A wire network of seven cells at flux 1/12 per square

· 1 1 1 2 ·
· 3 4 4 2 5
6 3 7 7 · ·
· 3 7 · · ·

Equal digits mark the unit squares of one cell, and thin wires follow the cells' outlines. With f = 1/12 flux quanta per square, bound the lowest eigenvalue λ of (−i d/ds − a)², where a is the vector potential along a wire and junctions are Kirchhoff. In a superconductor, λ sets the Little–Parks shift of Tc.

Bounds are rounded outwards (lower ones down, upper ones up). Percentages come from the printed bounds.

From the picture's lower left corner, the junctions are at A(4, 4), B(1, 3), C(2, 3), D(4, 3), E(5, 3), F(1, 2), G(2, 2), H(4, 2), I(5, 2), J(1, 1), K(2, 0). A ring of length P whose flux is δ from an integer costs at least (2πδ/P)². Share out each wire's kinetic energy among rings:

cells enclosed | wires | P | flux | level | share | share×level ≥
2 | AD AE DH EI HI | 6 | 1/6 | π²/324 | 1/6 | 0.0050
5 | EI EI′ | 4 | 1/12 | π²/576 | 1/2 | 0.0085
6 | FJ FJ′ | 4 | 1/12 | π²/576 | 1/2 | 0.0085
7 | GH GK HK | 8 | 1/4 | π²/256 | 1/3 | 0.0128
1, 2 | AB AE BC CD DH EI HI | 12 | 5/12 | 25π²/5184 | 1/3 | 0.0158
1, 3 | AB AD BF CD CG FJ GK JK | 14 | 1/2 | π²/196 | 1/3 | 0.0167
2, 5 | AD AE DH EI′ HI | 8 | 1/4 | π²/256 | 1/3 | 0.0128
3, 6 | BC BF CG FJ′ GK JK | 10 | 1/3 | π²/225 | 1/6 | 0.0073
3, 7 | BC BF CG FJ GH HK JK | 12 | 1/2 | π²/144 | 1/6 | 0.0114
2, 4, 5 | AD AE CD CG EI′ GH HI | 12 | 5/12 | 25π²/5184 | 1/6 | 0.0079
3, 4, 6 | BC BF CD DH FJ′ GH GK JK | 14 | 1/2 | π²/196 | 1/6 | 0.0083
3, 6, 7 | BC BF CG FJ′ GH HK JK | 14 | 7/12 | 25π²/7056 | 1/6 | 0.0058

No wire's shares may exceed 1 in all, and each wire collects share×level from every ring through it. The phase θ is for later.

wire | cells beside it | ℓ | θ = 2πf∫x dy | share used | cost per probability
AB | 1 | 4 | −π/6 | 2/3 | 0.0158 + 0.0167 = 0.0325
AD | 1, 2 | 1 | −2π/3 | 1 | 0.0050 + 0.0167 + 0.0128 + 0.0079 = 0.0424
AE | 2 | 2 | −5π/6 | 1 | 0.0050 + 0.0158 + 0.0128 + 0.0079 = 0.0415
BC | 1, 3 | 1 | 0 | 1 | 0.0158 + 0.0073 + 0.0114 + 0.0083 + 0.0058 = 0.0486
BF | 3 | 1 | −π/6 | 1 | 0.0167 + 0.0073 + 0.0114 + 0.0083 + 0.0058 = 0.0495
CD | 1, 4 | 2 | 0 | 1 | 0.0158 + 0.0167 + 0.0079 + 0.0083 = 0.0487
CG | 3, 4 | 1 | −π/3 | 1 | 0.0167 + 0.0073 + 0.0114 + 0.0079 + 0.0058 = 0.0491
DH | 2, 4 | 1 | −2π/3 | 1 | 0.0050 + 0.0158 + 0.0128 + 0.0083 = 0.0419
EI | 2, 5 | 1 | −5π/6 | 1 | 0.0050 + 0.0085 + 0.0158 = 0.0293
EI′ | 5 | 3 | −π | 1 | 0.0085 + 0.0128 + 0.0079 = 0.0292
FJ | 3, 6 | 1 | −π/6 | 1 | 0.0085 + 0.0167 + 0.0114 = 0.0366
FJ′ | 6 | 3 | 0 | 1 | 0.0085 + 0.0073 + 0.0083 + 0.0058 = 0.0299
GH | 4, 7 | 2 | 0 | 1 | 0.0128 + 0.0114 + 0.0079 + 0.0083 + 0.0058 = 0.0462
GK | 3, 7 | 2 | −2π/3 | 1 | 0.0128 + 0.0167 + 0.0073 + 0.0083 = 0.0451
HI | 2 | 1 | 0 | 1 | 0.0050 + 0.0158 + 0.0128 + 0.0079 = 0.0415
HK | 7 | 4 | −7π/6 | 2/3 | 0.0128 + 0.0114 + 0.0058 = 0.0300
JK | 3 | 2 | −π/6 | 1 | 0.0167 + 0.0073 + 0.0114 + 0.0083 + 0.0058 = 0.0495

The cheapest wire bounds the whole, so λ ≥ 0.0292, set by EI′. From above, London's trial state has constant modulus. If its phase winds (0, 0, 0, 0, 0, 0, 0) times around the cells, its loop currents 2πj obey Kirchhoff's equations, with lengths as resistances and winding − flux as the source:

8j₁ − j₂ − j₃ − 2j₄ = −1/4
−j₁ + 6j₂ − j₄ − j₅ = −1/6
−j₁ + 8j₃ − j₄ − j₆ − 2j₇ = −1/4
−2j₁ − j₂ − j₃ + 6j₄ − 2j₇ = −1/6
−j₂ + 4j₅ = −1/12
−j₃ + 4j₆ = −1/12
−2j₃ − 2j₄ + 8j₇ = −1/4

Thus j ≈ (−0.07404, −0.06307, −0.07710, −0.10109, −0.03660, −0.04011, −0.07580), and Σj×(right side) ≈ 0.09049. Times 4π², over the total length 32, this gives λ ≤ 0.1117. The windings (0, 0, 1, 0, 0, 0, 0) give the next-lowest value, 0.1126.

Solving on each wire gives an exact count. The levels below k² number Σ⌊kℓ/π⌋ plus the negative pivots of the Hermitian matrix with diagonal Σ cot kℓ and off-diagonals −Σexp(iθ)/sin kℓ.

Here every kℓ is below π, so only the pivots count.

k | pivots, A to K | count
0.2714 | 5.78, 7.49, 6.99, 5.81, 5.23, 5.67, 4.49, 5.65, 0.606, 1.23, 0.0013 | 0
0.2715 | 5.78, 7.49, 6.99, 5.81, 5.23, 5.67, 4.49, 5.65, 0.604, 1.23, −0.0060 | 1

The count gives 0.073657 ≤ λ ≤ 0.073713. The rings reach 40% of that upper bound, and London's exceeds it by 52%.

The three methods at this and other fields:

flux f | rings' bound, best shares | λ | London's bound | windings
1/12 | 0.0300 | 0.073657 to 0.073713 | 0.112 | (0, 0, 0, 0, 0, 0, 0)
1/6 | 0.0627 | 0.118 to 0.119 | 0.156 | (1, 0, 0, 0, 0, 0, 1)
1/4 | 0.0451 | 0.104 to 0.105 | 0.133 | (1, 1, 1, 0, 0, 0, 1)
1/3 | 0.0263 | 0.0926 to 0.0927 | 0.123 | (1, 1, 1, 1, 0, 0, 1)
5/12 | 0.0439 | 0.0955 to 0.0956 | 0.163 | (1, 1, 1, 1, 0, 0, 1)
1/2 | 0.0864 | 0.159 to 0.160 | 0.249 | (2, 1, 1, 1, 0, 1, 2)